A lower bound from overlapping impurity models for a 10-site piece of the triangular lattice in the Hubbard model

The sites, with one orbital each, lie on a triangular grid:

     1   2   3
       4       5   6
 7   8   9      10

The 12 nearest-neighbour bonds are 1–2–3, 5–6, 7–8–9, 1–4, 2–4, 3–5, 4–8, 4–9, 5–10 and 6–10. The Hamiltonian is H = −Σ tᵢⱼhᵢⱼ + U Σ nᵢ↑nᵢ↓, where hᵢⱼ = Σσ (c†ᵢσ cⱼσ + h.c.) hops along a bond. The hopping tᵢⱼ is −1.5 on 5–6 and 5–10, and −1 on the other bonds, with U = 6.

We bound E₀, the lowest energy of this finite lattice model with 10 electrons, by writing H as small impurity models plus free electrons.

Bounds are rounded outwards (lower ones down, upper ones up). Gaps and their percentages come from the printed numbers.

The one-electron levels are −2.140, −1.678, −1.337, −1.196, −1, 0.042, 0.386, 1.402, 2.640 and 2.881, so 10 free electrons close a shell below a gap of 1.042. The best determinant found, which breaks spin symmetry with |n↑ − n↓| up to 0.94, gives −3.769 and a Lanczos vector of spin 1 over 63,504 determinants gives E₀ ≤ −4.964. The difference, 1.195, serves as the correlation energy.

Let P be the spin-summed density matrix of free electrons at a temperature τ. For τ = 2, the best of seven tried for single sites, the chemical potential is −0.05 and the occupations, each rounded from its full value, are 1.48, 1.39, 1.31, 1.28, 1.23, 0.98, 0.89, 0.65, 0.41 and 0.38. In P, site i is tied to just one other orbital, its bath fᵢ ∝ Σ Pᵢⱼcⱼ over j ≠ i. Since 6n↑n↓ = 3(n − 1)² + 3(n − 1), we take from H, for each site, the two-orbital piece 3(nᵢ − 1)² − vΣσ(c†ᵢσfᵢσ + h.c.) + a(nᵢ − 1) + b(Σσ f†ᵢσfᵢσ − 1), with fᵢ normalized. What remains has no interaction, and the lowest energies of all the parts add up to a lower bound, although the fᵢ overlap. A piece's lowest energy is taken over all electron numbers. Below, fᵢ is row i of 100P, rounded and without its smallest entries, for the first of the equivalent sites; v, a and b are tuned; and the slack is the piece's mean in the symmetry-averaged trial state less its bound.

sites | fᵢ ∝ | v | a | b | energy ≥ | slack
1 | −23c₂ − 23c₄ | 0.88 | 0.47 | 0.58 | −0.8131 | 0.224
2 | −23c₁ − 23c₃ − 22c₄ | 0.64 | 0.16 | 0.02 | −0.4726 | 0.191
3 | −23c₂ − 22c₅ | 0.81 | 0.51 | 0.06 | −0.7167 | 0.233
4 | −23c₁ − 23c₉ − 22c₂ − 22c₈ | 0.72 | −0.12 | 0 | −0.5799 | 0.244
5 | −33c₆ − 33c₁₀ − 22c₃ | 0.82 | −0.21 | 0.21 | −0.7303 | 0.155
6, 10 | −33c₅ − 22c₁₀ | 0.83 | 0.23 | 0.54 | −0.7416 | 0.113
7 | −24c₈ | 0.62 | 0.48 | 0.31 | −0.4472 | 0.055
8 | −24c₇ − 23c₉ − 22c₄ | 0.64 | −0.13 | 0 | −0.4725 | 0.186
9 | −23c₄ − 23c₈ | 0.9 | 0.48 | 0.6 | −0.8438 | 0.228

The 10 pieces add up to at least −6.5593. H's one-body matrix less theirs has eigenvalues e = −0.703, −0.491, −0.487, −0.482, −0.481, −0.476, −0.475, −0.472, −0.469 and −0.424, and the remainder is Σ e(n − 1) over those orbitals. With 10 electrons Σ e(n − 1) is at least −0.328, so E₀ ≥ −0.328 − 6.5593 = −6.8873. The 10 pieces' slacks add up to 1.742, which is 91% of the 1.9233 between this and the upper bound. The pieces take so much hopping that the gap at the Fermi level shrinks from 1.042 to almost nothing in the remainder.

With P unrounded, τ sets how far the baths reach. A piece can also be a bond with its baths (orthogonalized to it and each other), any one-body terms and tuned shares of U. Each bound is found and verified in about 0.2 s for sites and 1.0 s for bonds, and gaps are shares of the correlation energy.

τ | neighbours' share of Σ Pᵢⱼ², i ≠ j | E₀ ≥ from 10 sites | gap | E₀ ≥ from 12 bonds | gap
0.1 | 85% | −7.513 | 213% | −5.779 | 68%
0.2 | 87% | −7.428 | 206% | −5.782 | 68%
0.3 | 90% | −7.265 | 193% | −5.774 | 68%
0.5 | 95% | −6.981 | 169% | −5.731 | 64%
0.7 | 97% | −6.881 | 160% | −5.677 | 60%
1 | 99% | −6.802 | 154% | −5.619 | 55%
2 | 99.9% | −6.760 | 150% | −5.605 | 54%

At τ = 2, the 14 connected triples with their baths (up to six orbitals, 37 s) give E₀ ≥ −5.167, a gap of 17%. Without baths, the bounds and gaps are −13.701 (731%) for sites, −11.055 (510%) for bonds, −6.436 (123%) for triples and −5.428 (39%) for connected sets of four. At best, −5.167 ≤ E₀ ≤ −4.964. At other U, the best of those temperatures give:

U | best determinant | E₀ ≤ | τ | E₀ ≥ from sites | gap | τ | E₀ ≥ from bonds | gap
0.5 | −13.3621 | −13.3944 | 0.1 | −13.4324 | 118% | 0.1 | −13.4057 | 35%
1 | −12.033 | −12.165 | 0.1 | −12.317 | 115% | 0.1 | −12.212 | 36%
2 | −9.402 | −9.944 | 0.1 | −10.570 | 115% | 0.1 | −10.146 | 37%
4 | −5.478 | −6.681 | 1 | −8.390 | 142% | 1 | −7.344 | 55%
8 | −2.853 | −3.902 | 2 | −5.611 | 163% | 2 | −4.460 | 53%